Ground-state bootstrap of an anharmonic well in a magnetic field

A spinless particle of unit mass and charge moves in ℝ², with ħ = 1, in a uniform field B = 0.5 across the plane. H = ½(p − A)² + V, with A = ½B(−y, x) and
  V = x² + 0.1x⁴ + 0.5y² + 0.1y⁴ − 0.5x³.
Bound the ground energy E₀ on both sides.

Bounds, including those on V and trial energies, are rounded outwards (lower ones down, upper ones up). Widths and growth factors come from the printed numbers.

Expanded,
  H = 0.5p_x² + 0.5p_y² − 0.25xp_y + 0.25yp_x + 0.1x⁴ + 0.1y⁴ − 0.5x³ + 1.03125x² + 0.53125y².
Means are averaged over the symmetry y → −y with complex conjugation. The equations of motion are
  i[H, x] = p_x + 0.25y
  i[H, y] = p_y − 0.25x
  i[H, p_x] = 0.25p_y − 0.4x³ + 1.5x² − 2.0625x
  i[H, p_y] = −0.25p_x − 0.4y³ − 1.0625y
and stationarity gives
  O = y: ⟨p_y⟩ − 0.25⟨x⟩ = 0
  O = p_x: (20⟨p_y⟩ − 32⟨x³⟩ + 120⟨x²⟩ − 165⟨x⟩)/80 = 0
  O = xy: ⟨xp_y⟩ + ⟨yp_x⟩ − 0.25⟨x²⟩ + 0.25⟨y²⟩ = 0
  O = xp_x: (80⟨p_x²⟩ + 20⟨xp_y⟩ + 20⟨yp_x⟩ − 32⟨x⁴⟩ + 120⟨x³⟩ − 165⟨x²⟩)/80 = 0
  O = yp_y: (80⟨p_y²⟩ − 20⟨xp_y⟩ − 20⟨yp_x⟩ − 32⟨y⁴⟩ − 85⟨y²⟩)/80 = 0
No operator lowers the ground energy, so ⟨O†[H, O]⟩ ≥ 0:
  O = x − iy: −⟨xp_y⟩ + ⟨yp_x⟩ + 0.25⟨x²⟩ + 0.25⟨y²⟩ + 1 ≥ 0
  O = p_x + ip_y: (−20⟨p_x²⟩ − 20⟨p_y²⟩ + 32⟨x³p_y⟩ − 32⟨y³p_x⟩ − 120⟨x²p_y⟩ + 165⟨xp_y⟩ − 85⟨yp_x⟩ + 48⟨x²⟩ + 48⟨y²⟩ − 120⟨x⟩ + 125)/80 ≥ 0
  O = p_x − ip_y: (20⟨p_x²⟩ + 20⟨p_y²⟩ − 32⟨x³p_y⟩ + 32⟨y³p_x⟩ + 120⟨x²p_y⟩ − 165⟨xp_y⟩ + 85⟨yp_x⟩ + 48⟨x²⟩ + 48⟨y²⟩ − 120⟨x⟩ + 125)/80 ≥ 0
  O = p_x − ix: (−160⟨p_x²⟩ + 40⟨xp_y⟩ − 40⟨yp_x⟩ − 64⟨x⁴⟩ + 240⟨x³⟩ − 234⟨x²⟩ − 240⟨x⟩ + 245)/160 ≥ 0
  O = p_y − iy: (−160⟨p_y²⟩ + 40⟨xp_y⟩ − 40⟨yp_x⟩ − 64⟨y⁴⟩ − 74⟨y²⟩ + 165)/160 ≥ 0

The lowest Landau level and V ≥ −0.001, which a sum of squares proves, give E₀ ≥ 0.249. With mixed moments, H equals 1.19 + v†Gv, where the positive pivots of G's Gaussian elimination show that it is a sum of squares:
  v = (p_y, ip_x, y², x², iy, x, 1), G = [0.5, −0.108, 0, 0, −0.557, −0.125, 0; −0.108, 0.5, 0, −0.158, 0.125, 0.694, −0.119; 0, 0, 0.1, 0, 0, 0, −0.045; 0, −0.158, 0, 0.1, −0.0016, −0.25, 0.0241; −0.557, 0.125, 0, −0.0016, 0.62125, 0.146, −0.0012; −0.125, 0.694, 0, −0.25, 0.146, 0.98305, −0.158; 0, −0.119, −0.045, 0.0241, −0.0012, −0.158, 0.061], pivots ≈ 0.50, 0.48, 0.10, 0.048, 7.1×10⁻⁴, 8.9×10⁻⁴, 0.0054
So E₀ ≥ 1.19.

By themselves, squares O†O with O above weight 2 add nothing, since their leading terms can't cancel. They count in the rows that impose both ⟨O†O⟩ ≥ 0 and ⟨O†[H, O]⟩ ≥ 0. The weights are 1 for x and y and 2 for each momentum. The table has the least and greatest ⟨H⟩ that the constraints allow, for all O up to a weight, from exactly checked semidefinite duals. The width between them is relative to E₀ − min V ≈ 1.25.

constraints | free moments | lower | upper | width | seconds
squares only | 16 | 1.196 | none | — | 0.02
both, weight 2 | 13 | 1.196 | 1.41 | 0.17 | 0.04
both, weight 3 | 27 | 1.2493 | 1.2533 | 0.0032 | 0.1
both, weight 4 | 43 | 1.2504541 | 1.250505 | 4.1×10⁻⁵ | 0.4
both, weight 5 | 70 | 1.25045932 | 1.25045935 | 2.4×10⁻⁸ | 2

A trial state with 46 oscillator states a mode gives E₀ ≤ 1.25045934. With constraints left out at weight 3, each bound's distance from the opposite end of the best interval, [1.25045932, 1.25045934], grows by the factor in brackets:

restriction | lower | upper
momenta appear in no product | 1.2472 (×2.8) | 1.41 (×56)
no O above weight 2 mixes variables | 1.2492 (×1.1) | 1.2537 (×1.1)
⟨O†[H, O]⟩ ≥ 0 only to weight 2, stationarity kept | 1.196 (×47) | 1.41 (×56)
⟨O†O⟩ only to weight 2 | 1.196 (×47) | 1.37 (×42)

With ⟨H⟩ at most the trial state's energy, the constraints bound other means, beside uncertified values.

mean of | certified at weight 3 | an optimum with squares only
L = xp_y − yp_x | [0.0193, 0.0217] | 0.023
x² + y² | [0.8769, 0.8848] | 0.96
x | [0.2710, 0.2743] | 0.30
x² − y² | [0.065, 0.077] | 0.056
(x² + y²)² | [1.583, 1.653] | 1.06

The trial states (x + iy)ᵐ exp(−(x² + y²)/4v) have energies
  m = 0: 0.25/v + 1.5625v + 0.6v² ≤ 1.335 at v = 0.35
  m = 1: 0.5/v − 0.25 + 3.125v + 1.8v² ≤ 2.492 at v = 0.34
At B = 0, weight 3 and a trial state put the ground energy in [1.2239, 1.2253], so the diamagnetic shift is in [0.02515, 0.02656]. In other fields, at weight 3:

B | E₀ | ⟨xp_y − yp_x⟩
0.25 | [1.2303, 1.2346] | [0.0083, 0.0133]
0.75 | [1.2803, 1.2838] | [0.0274, 0.0323]
1 | [1.3224, 1.3254] | [0.0348, 0.0396]